A massless particle in the log-cosh potential in one dimension: local-energy bounds for a nonlocal operator

In the continuum in one dimension (ħ = c = 1), H = |p| + V(r), where |p| = √(−∇²), r = |x| and V = 0.5 ln(cosh(r)). Bound the lowest level E for even parity and odd parity. Gaps are relative to the kinetic energy.

Bounds are rounded outwards (lower ones down, upper ones up). Gaps come from the printed numbers.

Dividing out x turns the odd sector into the radial problem in D = 3 dimensions, and the even one has D = 1. The kernel of |p| is negative off the diagonal, so Barta's inequality survives: E ≥ inf L, with L = V + (|p|ψ)/ψ, for any positive ψ. Take ψ = z^h Q(z), with z = a²/(a² + r²), h = (D + 1)/2 and a polynomial Q. Since z^h is the Poisson kernel, |p| acts on it by a derivative in a, and further derivatives give |p|z^(h+j) = z^h Tⱼ(z)/a, with T₀ = 2hz − 1 and Tⱼ₊₁ = Tⱼ + [Tⱼ/2 − (1 − z)(hTⱼ + zTⱼ′)]/(h + j). For each number of terms, a is chosen anew and linear programs choose Q, which is rounded to integers, and interval arithmetic proves each infimum. The tables show L at a few radii, the Ritz upper bound from the same functions, and the gap between the two bounds.

For even parity, D = 1, and the recursion starts with T₀ = −1 + 2z, T₁ = −1/2 − 2z + 4z², T₂ = −3/8 − 3z/4 − 3z² + 6z³ and T₃ = −5/16 − z/2 − z² − 4z³ + 8z⁴.
- a = 2 and Q = 1 give L = V + (−1 + 2z)/2 ≥ 0.5, tightest at r = 0. This ψ has ⟨|p|⟩ = 1/4 and ⟨V⟩ ≈ 0.39968.
- a = 2.5 and Q = 1 + 4z give L = V + (−6 − 12z + 32z²)/(5Q) ≥ 0.55, tightest at r ≈ 1.2.
- a = 2.5 and Q = 1 + 103z − 18z² give L = V + (−183 − 762z + 1864z² − 432z³)/(10Q) ≥ 0.5661, tightest at r ≈ 0 and 1.6.
- a = 2 and Q = 1 + 87z − 78z² + 25z³ give L = V + (−369 − 2016z + 8912z² − 9088z³ + 3200z⁴)/(32Q) ≥ 0.5672, tightest at r ≈ 0.56 and 2.2.
- a = 3 and Q = 14 + 175z + 926z² − 414z³ − 93z⁴ + 165z⁵ give L ≥ 0.57133, tightest at r ≈ 0 and 1.1.
terms | L(0.15) | L(0.4) | L(0.8) | L(2) | L(4) | lower | upper | gap | lower bound's time
1 | 0.500 | 0.501 | 0.507 | 0.663 | 1.354 | 0.5 | 0.6497 | 43% | 8 ms
2 | 0.560 | 0.558 | 0.554 | 0.580 | 1.009 | 0.55 | 0.5721 | 6.4% | 90 ms
3 | 0.5665 | 0.5676 | 0.5688 | 0.5705 | 0.7433 | 0.5661 | 0.57155 | 1.6% | 0.1 s
4 | 0.5700 | 0.5679 | 0.5686 | 0.5681 | 0.6779 | 0.5672 | 0.57148 | 1.2% | 0.1 s
6 | 0.57135 | 0.57142 | 0.57140 | 0.57164 | 0.57403 | 0.57133 | 0.571452 | 0.035% | 0.2 s
With up to eight terms Ritz reaches 0.571451, which leaves a gap of 0.035% of the kinetic energy, itself about 0.348.

For odd parity, D = 3, and the recursion starts with T₀ = −1 + 4z, T₁ = −1/4 − 2z + 6z², T₂ = −1/8 − z/2 − 3z² + 8z³ and T₃ = −5/64 − z/4 − 3z²/4 − 4z³ + 10z⁴.
- a = 2.5 and Q = 1 give L = V + (−2 + 8z)/5 ≥ 1.196, tightest at r ≈ 0.99. This ψ has ⟨|p|⟩ = 3/5 and ⟨V⟩ ≈ 0.74438.
- a = 3 and Q = 1 + 600z give L = V + (−151 − 1196z + 3600z²)/(3Q) ≥ 1.249, tightest at r = 0.
- a = 3 and Q = 1 + 583z + 20z² give L = V + (−597 − 4688z + 13752z² + 640z³)/(12Q) ≥ 1.256, tightest at r ≈ 0 and 1.7.
- a = 2.5 and Q = 1 + 690z − 600z² + 182z³ give L = V + (−3607 − 35888z + 185712z² − 176896z³ + 58240z⁴)/(80Q) ≥ 1.261, tightest at r ≈ 0 and 1.8.
- a = 3 and Q = 82 − 836z + 11236z² − 15329z³ + 9348z⁴ − 2071z⁵ give L ≥ 1.2736, tightest at r ≈ 1.4 and 3.0.
terms | L(0.3) | L(1) | L(2) | L(4) | L(10) | lower | upper | gap | lower bound's time
1 | 1.199 | 1.196 | 1.238 | 1.703 | 4.348 | 1.196 | 1.3444 | 20% | 6 ms
2 | 1.251 | 1.257 | 1.260 | 1.477 | 3.168 | 1.249 | 1.2746 | 3.4% | 0.1 s
3 | 1.258 | 1.261 | 1.258 | 1.469 | 3.148 | 1.256 | 1.2745 | 2.5% | 0.2 s
4 | 1.262 | 1.263 | 1.262 | 1.440 | 3.038 | 1.261 | 1.2743 | 1.8% | 0.2 s
6 | 1.27390 | 1.27401 | 1.27399 | 1.27721 | 1.6840 | 1.2736 | 1.273991 | 0.052% | 0.2 s
With up to eight terms Ritz reaches 1.273990, which leaves a gap of 0.052% of the kinetic energy, itself about 0.755.

The step from even parity to odd parity is between 0.70214 and 0.70266.